Ising model on the simple cubic lattice, with J₁, J₃, Y and h

The infinite simple cubic lattice consists of the integer points (x, y, z), with metric R² = x² + y² + z². Each site has a spin σ = ±1, and H = Σ J σᵢσⱼ + Σ Y σᵢσⱼσₖσₗ − Σ h σᵢ, counting each pair once, with couplings labelled by symmetry class. Y acts on every image of the square (0,0,0), (1,0,0), (0,1,0), (1,1,0) (3 per site).

class | R² | example | pairs per site
1 | 1 | (0,0,0) to (1,0,0) | 3
3 | 3 | (0,0,0) to (1,1,1) | 4

Bound the ground-state energy per site, E₀, for (J₁, J₃, Y, h) = (−4, 1, 1, 1), (6, −3, 2, 2), (4, 1, 2, 10), (2, 1, 1, 25) and (−12, 5, −3, 9).

With spatial averages M = ⟨σ⟩, C = ⟨σᵢσⱼ⟩ and U = ⟨σᵢσⱼσₖσₗ⟩, the energy per site is E = 3J₁C₁ + 4J₃C₃ + 3YU − hM. An inequality that holds in every state of a small cluster can be averaged over all the cluster's symmetry images. That makes it a linear constraint on these moments in any configuration, periodic or not. Below, a, b, c, … are the values on a cluster's sites, in order, and brackets give the classes of their pairs. Each step adds a constraint that the last optimum violates, and minimizes E again. The steps were picked from a wider search, with the final certificate known.

For (−4, 1, 1, 1), E = −M − 12C₁ + 4C₃ + 3U. Term by term, E ≥ −20 at the moments (M, C₁, C₃, U) = (1, 1, −1, −1).
On the pair a (0,0,0), b (1,1,1) [in class 3], L₁ = ⟨(1−a)(1−b)⟩ = 1 − 2M + C₃ ≥ 0. It was −2 at the last optimum; now linear programming gives E ≥ −19 at (0, 1, −1, −1).
On the tetrahedron a (1,1,0), b (1,0,0), c (0,0,0), d (0,0,1) [ab, bc, cd in class 1; da in 3], one of a = b, b = c, c = d, d ≠ a must fail. Their failure rates obey 3(1 − C₁)/2 + (1 + C₃)/2 ≥ 1, or L₂ = 2 − 3C₁ + C₃ ≥ 0. It was −2; now E ≥ −12 at (1, 1, 1, −1).
On the square a (0,0,0), b (1,0,0), c (0,1,0), d (1,1,0), add these lines, whose means follow the arrows:
  −(ab + ac + bd + cd) → −4C₁
  2abcd → 2U
Over 2⁴ states the least sum is −2, so L₃ = 1 − 2C₁ + U ≥ 0. It was −2; now E ≥ −9 at (0, 1/3, −1, −1/3).
On a (0,0,0), b (1,0,0), c (0,1,0), d (1,1,0), e (0,0,1), add:
  −(ab + ac + bd + cd) − 2ae → −6C₁
  2de → 2C₃
  bc − ad → 0, in a further class 2, with R² = 2
  abcd → U
Over 2⁵ states the least sum is −3, so L₄ = 3 − 6C₁ + 2C₃ + U ≥ 0. It was −4/3; now E ≥ −7 at (0, 0, −1, −1).
The certificate is E + 7 = (1/2)L₁ + (3/2)L₃ + (3/2)L₄ + (1/2)(1 + C₃), in which no term is negative. From above, a search of periodic cells suggests σ = −1 only at (0,0,0), (1,0,0), (0,1,0), (0,0,1), with periods (2,0,0), (0,2,0), (0,0,2) (8-site cell). Per cell 12 of 24 and 32 of 32 pairs are antiparallel, which matches the optimum, so E₀ = −7.
Relative to the ordering energy (a uniformly random configuration’s energy minus this one’s), 7, the gap went 186%, 171%, 71%, 29%, 0, and dropping one constraint reopens it to 14% (L₁), 14% (L₃) or 29% (L₄). The simpler choice of σ = +1 everywhere has moments (1, 1, 1, 1), so the certificate's nonzero term is 1 + C₃ = 2, and it lies (1/2)·2 = 1 above the lower bound.

For (6, −3, 2, 2), E = −2M + 18C₁ − 12C₃ + 6U. With L₁ to L₄, E ≥ −38 at (1, −1, 1, −1).
On (0,0,0), (1,0,0) [in class 1], L₅ = ⟨(1−a)(1−b)⟩ = 1 − 2M + C₁ ≥ 0. It was −2; now E ≥ −36 at (0, −1, 1, −1).
On the tetrahedron a (1,1,0), b (0,0,1), c (0,0,0), d (1,0,0) [bc, cd, da in 1; ab in 3], one of a = b, b ≠ c, c ≠ d, d ≠ a must fail. Their failure rates obey (1 − C₃)/2 + 3(1 + C₁)/2 ≥ 1, or L₆ = 2 + 3C₁ − C₃ ≥ 0. It was −2; now E ≥ −74/3 at (1/3, −1/3, 1, −1).
On the sites of L₃, add:
  ab + ac + bd + cd → 4C₁
  2abcd → 2U
Over 2⁴ states the least sum is −2, so L₇ = 1 + 2C₁ + U ≥ 0. It was −2/3; now E ≥ −62/3 at (1/3, −1/3, 1, −1/3).
On a (0,0,0), b (1,0,0), c (0,1,0), d (0,0,1), e (1,1,1) [ab, ac, ad in 1; bc, bd, be, cd, ce, de in 2; ae in 3], ⟨(2a+b+c+d−e−1)²⟩ = 9 − 8M + 12C₁ − 4C₃ ≥ 1, as the sum is odd, so L₈ = 2 − 2M + 3C₁ − C₃ ≥ 0. It was −2/3; now E ≥ −20 at (0, −1/3, 1, −1/3).
On the sites of L₄, add:
  2ae + ab + ac + bd + cd → 6C₁
  −2de → −2C₃
  bc − ad → 0, in class 2
  abcd → U
Over 2⁵ states the least sum is −3, so L₉ = 3 + 6C₁ − 2C₃ + U ≥ 0. It was −4/3; now E ≥ −19 at (1/2, 0, 1, −1).
The certificate is E + 19 = L₅ + (19/4)L₇ + (5/4)L₉ + (19/2)(1 − C₃). Take σ = −1 only at (0,0,0), with periods (1,1,1), (1,−1,1), (−1,1,1) (4-site cell). Per cell 6 of 12 and 0 of 16 pairs are antiparallel, which matches the optimum, so E₀ = −19.
Relative to the ordering energy, 19, the gap went 100%, 89%, 30%, 8.8%, 5.3%, 0, and dropping one constraint reopens it to 5.3% (L₉). Dropping just L₅ or L₇ costs nothing. For general couplings the multipliers are h/2 on L₅, (36Y + h − 6J₁)/8 on L₇, (6J₁ − 12Y − h)/8 on L₉ and (12Y + h − 6J₁ − 16J₃)/4 on (1 − C₃). Varying J₃ alone, the proof holds for J₃ ≤ −5/8. Above −5/8 the structure is beaten by σ = −1 only where x + y + z ≡ 0 mod 2 (2-site cell, rock-salt order), with moments (0, −1, −1, 1).

For (4, 1, 2, 10), E = −10M + 12C₁ + 4C₃ + 6U. With L₁ to L₉, E ≥ −11 at (1/2, 0, 0, −1).
On the sites of L₄, add:
  −2(a + b + c + d) − 4e → −12M
  2ae + ab + ac + bd + cd → 6C₁
  2de → 2C₃
  2(be + ce) − 2(ad + bc) → 0, in class 2
  4abcd → 4U
Over 2⁵ states the least sum is −8, so L₁₀ = 4 − 6M + 3C₁ + C₃ + 2U ≥ 0. It was −1; now E ≥ −32/3 at (1/3, −1/3, −1/3, −1/3).
On a (0,0,0), b (1,0,0), c (0,1,0), d (1,1,0), e (0,0,1), f (1,0,1), g (0,1,1), add:
  −6a − 10(b + c + e) − 12(d + f + g) → −72M
  6(bd + bf + cd + cg + ef + eg) + 4(ab + ac + ae) → 48C₁
  6(bg + cf + de) → 18C₃
  6(df + dg + fg) − 3(ad + af + ag + bc + be + ce) → 0, in class 2
  9(abcd + abef + aceg) → 27U
Over 2⁷ states the least sum is −51, so L₁₁ = 17 − 24M + 16C₁ + 6C₃ + 9U ≥ 0. It was −4/3; now E ≥ −21/2 at (1/4, −1/2, −1/2, 0).
The certificate is E + 21/2 = (13/4)L₁ + (1/4)L₅ + (39/8)L₇ + (1/8)L₁₁. Take σ = −1 only at (0,0,0), (1,1,0), (1,0,1), with periods (2,0,0), (0,2,0), (0,0,2) (8-site cell). Per cell 18 of 24 and 24 of 32 pairs are antiparallel, which matches the optimum, so E₀ = −21/2.
Relative to the ordering energy, 21/2, the gap went 4.8%, 1.6%, 0, and dropping one constraint reopens it to 8.8% (L₁), 0.43% (L₅), 37% (L₇) or 1.6% (L₁₁). As M = 1/4 + (3/8)L₁ − (1/8)L₅ + (9/16)L₇ − (1/16)L₁₁, any configuration within ε of E₀ has 1/4 − (1/2)ε ≤ M ≤ 1/4 + (3/26)ε.

For (2, 1, 1, 25), E = −25M + 6C₁ + 4C₃ + 3U. With L₁ to L₁₁, E ≥ −74/5 at (3/5, 1/5, 1/5, −3/5).
On a (0,0,0), b (1,0,0), c (0,1,0), d (1,1,0), e (0,0,1), f (1,0,1), add:
  −4(c + d + e + f) → −16M
  2(cd + ef) → 4C₁
  2(cf + de) → 4C₃
  2(ce + df) − (ad + af + bc + be) → 0, in class 2
  3(abcd + abef) → 6U
Over 2⁶ states the least sum is −10, so L₁₂ = 5 − 8M + 2C₁ + 2C₃ + 3U ≥ 0. It was −4/5; now E ≥ −43/3 at (2/3, 1/3, 1/3, −1/3).
On the cube a (0,0,0), b (1,0,0), c (0,1,0), d (1,1,0), e (0,0,1), f (1,0,1), g (0,1,1), k (1,1,1), add:
  −2(a + b + c + d + e + f + g + k) → −16M
  ak + bg + cf + de → 4C₃
  abcd + abef + aceg + bdfk + cdgk + efgk → 6U
Over 2⁸ states the least sum is −10, so L₁₃ = 5 − 8M + 2C₃ + 3U ≥ 0. It was −2/3; now E ≥ −55/4 at (3/4, 1/2, 1/2, 0).
The certificate is E + 55/4 = (9/4)L₁ + (3/8)L₃ + (27/4)L₅ + (7/8)L₁₃. Take σ = −1 only at (0,0,0), with periods (2,0,0), (0,2,0), (0,0,2) (8-site cell). Per cell 6 of 24 and 8 of 32 pairs are antiparallel, which matches the optimum, so E₀ = −55/4.
Relative to the ordering energy, 55/4, the gap went 7.6%, 4.2%, 0, and dropping one constraint reopens it to 18% (L₁), 1.1% (L₃), 31% (L₅) or 4.2% (L₁₃). For general couplings the multipliers are (8J₃ + h − 6J₁ − 12Y)/4 on L₁, (3h − 18J₁ − 24J₃ − 12Y)/8 on L₃, (3h − 6J₁ − 24J₃ − 12Y)/4 on L₅ and (6J₁ + 8J₃ + 12Y − h)/8 on L₁₃. Varying Y alone, the proof holds for 5/12 ≤ Y ≤ 5/4. Below 5/12 the structure is beaten by σ = +1 everywhere, with moments (1, 1, 1, 1). Above 5/4 it is beaten by σ = −1 only where 2x + 2y + z ≡ 0 mod 4 (4-site cell), with moments (1/2, 0, 0, −1/3).

For (−12, 5, −3, 9), E = −9M − 36C₁ + 20C₃ − 9U. With L₁ to L₁₃, E ≥ −41 at (0, 1/3, −1, 1).
The certificate is E + 41 = (9/2)L₁ + 12L₂ + (7/2)(1 + C₃) + 9(1 − U). Take σ = −1 only where z ≡ 0 mod 2 (2-site cell). Per cell 2 of 6 and 8 of 8 pairs are antiparallel, which matches the optimum, so E₀ = −41.
Relative to the ordering energy, 41, dropping one constraint reopens the gap to 15% (L₁). Dropping just L₂ costs nothing. As M = −(1/2)L₁ + (1/2)(1 + C₃), any configuration within ε of E₀ has −(1/9)ε ≤ M ≤ (1/7)ε.

The searches whose results were kept took 2 s.